Ground-state bootstrap of two planar rotors with ferromagnetic coupling

The angles φⱼ have period 2π, and nⱼ = −i ∂/∂φⱼ has no cut-off. H = n₁² + n₂² + V, with
  V = −4 cos φ₁ − 4 cos φ₂ − cos(φ₁ − φ₂).
Bound the ground energy E₀ on both sides.

Bounds, including derived ones, are rounded outwards (lower ones down, upper ones up). Gaps and growth factors come from the printed numbers.

The ground state is invariant under (φ₁, φ₂) → (−φ₁, −φ₂) and (φ₁, φ₂) → (φ₂, φ₁). For an angle θ, write i[H, θ] = 2κm with [θ, m] = i, and V′ = i[m, V]. The stationarity of m sin tθ is the recursion 2κt⟨m cos tθ m⟩ = ⟨V′ sin tθ⟩ − ½κt³⟨cos tθ⟩. For instance, at t = 1:
  θ = φ₁: κ = 1, m = n₁, V′ = 4 sin φ₁ + sin(φ₁ − φ₂)
    ⟨m cos θ m⟩ = 1 − 0.25⟨cos φ₁⟩ + 0.25⟨cos φ₂⟩ − ⟨cos 2φ₁⟩ − 0.25⟨cos(2φ₁ − φ₂)⟩
  θ = φ₁ − φ₂: κ = 2, m = 0.5n₁ − 0.5n₂, V′ = 2 sin φ₁ − 2 sin φ₂ + sin(φ₁ − φ₂)
    ⟨m cos θ m⟩ = 0.125 + 0.25⟨cos φ₁⟩ + 0.25⟨cos φ₂⟩ − 0.25⟨cos(φ₁ − φ₂)⟩ − 0.25⟨cos(2φ₁ − φ₂)⟩ − 0.25⟨cos(φ₁ − 2φ₂)⟩ − 0.125⟨cos(2φ₁ − 2φ₂)⟩

For a real periodic F, H is the local energy ε = (H exp F)/exp F plus a positive form in the operators ∂ⱼ − ∂ⱼF. Take
  F = 1.3 cos φ₁ + 1.3 cos φ₂ + 0.1 cos(φ₁ − φ₂)
  ∂₁F = −1.3 sin φ₁ − 0.1 sin(φ₁ − φ₂)
  ∂₂F = −1.3 sin φ₂ + 0.1 sin(φ₁ − φ₂)
  ε = −1.7 − 2.83 cos φ₁ − 2.83 cos φ₂ + 0.845 cos 2φ₁ − 0.8 cos(φ₁ − φ₂) + 0.845 cos 2φ₂ + 0.13 cos(2φ₁ − φ₂) + 0.13 cos(φ₁ − 2φ₂) + 0.01 cos(2φ₁ − 2φ₂)
A sum of squares proves ε ≥ −6.34, so E₀ ≥ −6.34. With more harmonics,
  F = 1.67 cos φ₁ + 1.67 cos φ₂ − 0.08 cos 2φ₁ + 0.22 cos(φ₁ − φ₂) − 0.08 cos 2φ₂ − 0.02 cos(2φ₁ − φ₂) − 0.02 cos(φ₁ − 2φ₂)
  ε = −2.8649 − 2.4234 cos φ₁ − 2.4234 cos φ₂ + 1.10785 cos 2φ₁ + 0.0688 cos(φ₁ + φ₂) − 0.4264 cos(φ₁ − φ₂) + 1.10785 cos 2φ₂ − 0.2672 cos 3φ₁ − 0.0032 cos(2φ₁ + φ₂) + 0.2674 cos(2φ₁ − φ₂) − 0.0032 cos(φ₁ + 2φ₂) + 0.2674 cos(φ₁ − 2φ₂) − 0.2672 cos 3φ₂ + 0.0128 cos 4φ₁ − 0.102 cos(3φ₁ − φ₂) − 0.0184 cos(2φ₁ − 2φ₂) − 0.102 cos(φ₁ − 3φ₂) + 0.0128 cos 4φ₂ + 0.0064 cos(4φ₁ − φ₂) − 0.01 cos(3φ₁ − 2φ₂) − 0.01 cos(2φ₁ − 3φ₂) + 0.0064 cos(φ₁ − 4φ₂) + 0.001 cos(4φ₁ − 2φ₂) + 0.0016 cos(3φ₁ − 3φ₂) + 0.001 cos(2φ₁ − 4φ₂)
Now ε ≥ −6.061, so E₀ ≥ −6.061.

At level L, an operator O combines products of up to L of V's exponentials, and of up to L − 1 with one nⱼ. Every state has ⟨O†O⟩ ≥ 0, and the ground state is stationary and has ⟨O†[H, O]⟩ ≥ 0 too. The least and greatest ⟨H⟩ that they allow bound E₀, by exactly checked semidefinite duals. The gap is from the lower bound to the best trial energy, relative to the zero-point energy, E₀ − min V ≈ 2.99.

L | operators | lower, from ⟨O†O⟩ alone | lower | upper | gap | seconds
1 | 9 | −6.25 | −6.21 | none | 0.068 | 0.1
2 | 33 | −6.017 | −6.0080 | −5.48 | 9.0×10⁻⁴ | 0.2
3 | 75 | −6.0072 | −6.00542 | −5.983 | 3.9×10⁻⁵ | 1
4 | 135 | −6.00578 | −6.0053087 | −5.9977 | 1.9×10⁻⁶ | 7

Trial states give E₀ ≤ −5.994 (a product state) and E₀ ≤ −6.0053029 (all |nⱼ| ≤ 15). With constraints left out at level 2:

restriction | lower | distance from the best trial energy grows by
no exponential multiplies an nⱼ | −6.045 | ×15
only multiples of one term's angle | −6.0081 | ×1.0
no product of two exponentials | −6.023 | ×6.6
no new operator uses φ₁ or φ₂ | −6.082 | ×28
no new operator uses φ₁ − φ₂ | −6.0083 | ×1.1

The constraints bound other means too. The last two columns are uncertified.

mean of | certified at level 2, with ⟨H⟩ ≤ the trial energy | an optimum of ⟨O†O⟩ ≥ 0 at level 1 | product state
cos(φ₁ − φ₂) | [0.7233, 0.7253] | 0.73 | 0.70
cos φ₁ | [0.8368, 0.8381] | 0.84 | 0.84
n₁² | [0.7065, 0.7121] | 0.60 | 0.71
n₁n₂ | [−0.0645, −0.0624] | −0.054 | 0 within 10⁻⁴

O = −sin φ₁ − sin φ₂ has zero mean, ⟨O[H, O]⟩ ≤ 1.496 and ⟨O²⟩ ≥ 0.549, so E₁ − E₀ ≤ 2.725 (diagonalization gives 2.579). The harmonic approximation min V + ½Σω, with min V ≈ −9 and ω ≈ 2.83, 3.46, gives −5.855, which is provably too high.